Bounds on the charge gap of a C₁₂H₁₀ hydrocarbon with two pentagons in the Pariser–Parr–Pople model

The molecule is C₁₂H₁₀, with the SMILES C=CC1=CC2=CC(C=C)=CC2=C1. Its 12 carbons, numbered in that order, have one π orbital each, and the 13 bonds are 1–2–…–9, 10–11–12, 3–12, 5–11 and 7–10. The Hamiltonian is H = −t Σ hᵢⱼ + U Σ nᵢ↑nᵢ↓ + Σ Vᵢⱼ(nᵢ − 1)(nⱼ − 1), where hᵢⱼ = Σσ (c†ᵢσ cⱼσ + h.c.) hops along a bond. Here t = 2.4 eV and U = 11.26 eV. The geometry is idealized as flat, with bonds of 1.4 Å, regular rings, radial bonds from the rings and 120° angles in the chains; 1–2–3–4 and 10–7–8–9 are trans. The last sum has each pair of atoms once. At r Å apart, Vᵢⱼ is Ohno's form U/√(1 + (Ur/14.4)²) rounded to 0.01 eV, which at the shortest distances gives 7.59 eV at 1.40 Å, 5.54 eV at 2.265 Å and 5.25 eV at 2.425 Å.

E(N) is the lowest energy of this finite lattice model with N π electrons and any spin. We bound Δ = E(13) + E(11) − 2E(12), the model's ionization energy less its electron affinity.

Bounds are rounded outwards (lower ones down, upper ones up). Differences and percentages come from the printed numbers.

The Hückel levels are −5.8342, −4.4346, −3.1846, −2.4000, −1.8369, −0.7227, 0, 1.8369, 2.4000, 4.4346, 4.8000 and 4.9415 eV, so 12 free electrons close a shell below a gap of 0.7227 eV. Atom by atom, the frontier orbitals are (0.43, 0.13, −0.39, −0.12, 0.35, −0.12, −0.39, 0.13, 0.43, −0.12, 0.35, −0.12) at −0.7227 eV and (0, 0, 0, 0.50, 0, −0.50, 0, 0, 0, 0.50, 0, −0.50) at 0 eV. The interaction alone is least for occupations such as 111111111110, 111111111111 and 211111111111, with 11, 12 and 13 electrons.

energy | N = 11 | N = 12 | N = 13 | second difference
free electrons | −36.1033 | −36.8260 | −36.8260 | 0.7227
least interaction energy | 0 | 0 | 11.26 | 11.26
best determinant found (upper bounds) | −26.619 | −24.301 | −16.522 | 5.461
Lanczos vector (upper bounds) | −28.399 | −26.031 | −18.018 | 5.645

The Lanczos vectors have spins 1/2, 0 and 1/2. To prove Δ > 0, lower bounds on E(11) and E(13) must add up to more than 2×(−26.031) = −52.062 eV. For each N we minimize ⟨H⟩ over moments for which ⟨A†B⟩ is a positive semidefinite matrix and ⟨A†(Σnᵢ − N)⟩ = 0, averaging over the symmetry (1↔9, 2↔8, 3↔7, 4↔10, 5↔11, 6↔12), and verify the dual solution in interval arithmetic. For N = 11 and 13 every multiplet has a member with total Sᶻ = ½, so that is fixed too. Rung 0 draws A and B from 1, cᵢσ, nᵢ, nᵢ↑nᵢ↓, cᵢ↑cᵢ↓ and the spins Sᵢ, and each later rung adds a family, all together with adjoints, spin-rotated images and i ↔ j.

rung | added | most moments | seconds | E(11) ≥ | E(12) ≥ | E(13) ≥ | Δ ≥ | Δ ≤
0 | – | 468 | 0.9 | −37.863 | −36.332 | −27.484 | −13.285 | 26.247
1 | nᵢ↓cᵢ↑ on the 12 atoms | 672 | 1.3 | −33.894 | −31.340 | −23.074 | −4.906 | 16.263
2 | c†ᵢσ cⱼσ′ and cᵢσ cⱼσ′ on the 13 bonds | 1964 | 20 | −31.160 | −28.740 | −20.211 | 0.691 | 11.063
3 | Sᶻᵢcⱼ↑ + S⁻ᵢcⱼ↓ on the 13 bonds | 2736 | 36 | −30.474 | −28.013 | −19.666 | 1.922 | 9.609
4 | nᵢcⱼ↑ on the 13 bonds | 4024 | 95 | −29.966 | −27.645 | −19.204 | 2.892 | 8.873

Rung 2 is the first to prove Δ > 0. By the last, 12 electrons are favoured over both 11 and 13 for every chemical potential between −26.031 + 29.966 = 3.935 and −19.204 + 26.031 = 6.827 eV. From rung 3 on, the interaction provably widens the free gap of 0.7227 eV. The last brackets on the three energies are 1.567, 1.614 and 1.186 eV wide, which makes that on Δ 5.981 eV wide, or 106% of the trial states' |Δ|.

Rung 3 gives these bounds when it is told less about the sector.

rung 3 with | E(11) ≥ | E(12) ≥ | E(13) ≥ | Δ ≥ | Δ ≤
no condition on Sᶻ | −30.675 | −28.013 | −19.811 | 1.576 | 9.609
only ⟨Σnᵢ⟩ = N | −30.675 | −28.013 | −19.811 | 1.576 | 9.609

These are some of the last rung's uncertified moments, with the symmetry-averaged trial states' in brackets.

moment | N = 11 | N = 12 | N = 13
⟨n₁⟩ | 0.842 (0.865) | 1.007 (1.039) | 1.160 (1.163)
⟨n₂⟩ | 0.972 (0.998) | 0.994 (0.993) | 0.984 (0.957)
⟨n₃⟩ | 0.950 (0.987) | 1.033 (1.133) | 1.111 (1.153)
⟨n₄⟩ | 0.857 (0.791) | 0.959 (0.833) | 1.092 (1.056)
⟨n₅⟩ | 1.010 (1.054) | 1.047 (1.149) | 1.073 (1.132)
⟨n₆⟩ | 0.870 (0.805) | 0.960 (0.853) | 1.080 (1.041)
Σ⟨nᵢ↑nᵢ↓⟩ | 1.722 (1.898) | 2.112 (2.344) | 2.743 (2.870)

For the plain Hubbard model on the same graph, in units of t, rung 2 gives:

model | E(11) | E(12) | E(13) | Δ ≥ | trial Δ | Δ ≤
Hubbard, U = 1t | [−12.998, −12.748] | [−12.855, −12.511] | [−12.272, −12.091] | −0.248 | 0.183 | 0.871
Hubbard, U = 2t | [−11.557, −10.883] | [−11.005, −10.151] | [−9.767, −9.253] | −1.022 | 0.166 | 1.874
Hubbard, U = 4t | [−9.594, −8.284] | [−8.355, −7.039] | [−5.729, −4.645] | −1.245 | 1.149 | 3.781